A lower bound from overlapping impurity models for a pentagonal antiprism in the Hubbard model

The 10 sites have one orbital each, and the 20 bonds are 1–2–…–10, 1–3, 1–9, 1–10, 2–4, 2–10, 3–5, 4–6, 5–7, 6–8, 7–9 and 8–10. The Hamiltonian is H = −t Σ hᵢⱼ + U Σ nᵢ↑nᵢ↓, where hᵢⱼ = Σσ (c†ᵢσ cⱼσ + h.c.) hops along a bond. Here t = −1 and U = 2, so energies are in units of |t|.

We bound E₀, the lowest energy of this finite lattice model with eight electrons, by writing H as small impurity models plus free electrons.

Bounds are rounded outwards (lower ones down, upper ones up). Gaps and their percentages come from the printed numbers.

The one-electron levels are −2.236 (twice), −1 (four times), 0, 2.236 (twice) and 4, so eight free electrons leave an open shell, with four in the four orbitals at −1. The best determinant found, with Sᶻ = 2, gives −10.544 and a Lanczos vector of spin 2 over 44,100 determinants gives E₀ ≤ −10.916. The difference, 0.372, serves as the correlation energy.

Let P be the spin-summed density matrix of free electrons at a temperature τ. For τ = 2, the best of seven tried for single sites, the chemical potential is −1.08 and the occupations, each rounded from its full value, are 1.28 (×2), 0.98 (×4), 0.74, 0.32 (×2) and 0.15. In P, site i is tied to just one other orbital, its bath fᵢ ∝ Σ Pᵢⱼcⱼ over j ≠ i. Since 2n↑n↓ = (n − 1)² + (n − 1), we take from H, for each site, the two-orbital piece (nᵢ − 1)² − vΣσ(c†ᵢσfᵢσ + h.c.) + a(nᵢ − 1) + b(Σσ f†ᵢσfᵢσ − 1), with fᵢ normalized. What remains has no interaction, and the lowest energies of all the parts add up to a lower bound, although the fᵢ overlap. A piece's lowest energy is taken over all electron numbers. Below, fᵢ is row i of 100P, rounded and without its smallest entries, for the first of the equivalent sites; v, a and b are tuned; and the slack is the piece's mean in the symmetry-averaged trial state less its bound.

sites | fᵢ ∝ | v | a | b | energy ≥ | slack
1, 2, 3, 4, 5, 6, 7, 8, 9, 10 | −20c₃ − 20c₉ − 18c₂ − 18c₁₀ + 3c₄ + 3c₈ + 2c₅ + 2c₇ | 0.49 | 0.79 | 0.35 | −0.6344 | 0.094

The 10 pieces add up to at least −6.344. H's one-body matrix less theirs has eigenvalues e = −2.344 (twice), −1.454 (twice), −1.414 (twice), −0.952, −0.258 (twice) and 0.491, and the remainder is Σ e(n − 1) over those orbitals, plus (U/2)(8 − 10) = −2. With 8 electrons Σ e(n − 1) is at least −3.792, so E₀ ≥ −2 − 3.792 − 6.344 = −12.136. The 10 pieces' slacks add up to 0.940, which is 77% of the 1.22 between this and the upper bound.

With P unrounded, τ sets how far the baths reach. A piece can also be a bond with its baths (orthogonalized to it and each other), any one-body terms and tuned shares of U. Each bound is found and verified in about 0.04 s for sites and 0.2 s for bonds, and gaps are shares of the correlation energy.

τ | neighbours' share of Σ Pᵢⱼ², i ≠ j | E₀ ≥ from 10 sites | gap | E₀ ≥ from 20 bonds | gap
0.1 | 82% | −12.373 | 392% | −12.020 | 297%
0.2 | 82% | −12.374 | 392% | −12.018 | 296%
0.3 | 83% | −12.364 | 389% | −12.008 | 294%
0.5 | 86% | −12.285 | 368% | −11.957 | 280%
0.7 | 90% | −12.186 | 341% | −11.896 | 263%
1 | 93% | −12.077 | 312% | −11.814 | 241%
2 | 98% | −11.955 | 279% | −11.774 | 231%

At τ = 2, the 40 connected triples with their baths (up to six orbitals, 14 s) give E₀ ≥ −11.496, a gap of 156%. Without baths, the bounds and gaps are −12.945 (545%) for sites, −12.881 (528%) for bonds, −12.624 (459%) for triples and −12.447 (412%) for connected sets of four. At best, −11.496 ≤ E₀ ≤ −10.916. At other U, the best of those temperatures give:

U | best determinant | E₀ ≤ | τ | E₀ ≥ from sites | gap | τ | E₀ ≥ from bonds | gap
0.5 | −12.3442 | −12.3665 | 2 | −12.6971 | 1483% | 2 | −12.6482 | 1263%
1 | −11.744 | −11.835 | 2 | −12.450 | 676% | 2 | −12.352 | 568%
4 | −8.670 | −9.615 | 2 | −11.143 | 162% | 2 | −10.923 | 138%
8 | −7.083 | −8.324 | 2 | −10.469 | 173% | 2 | −10.072 | 141%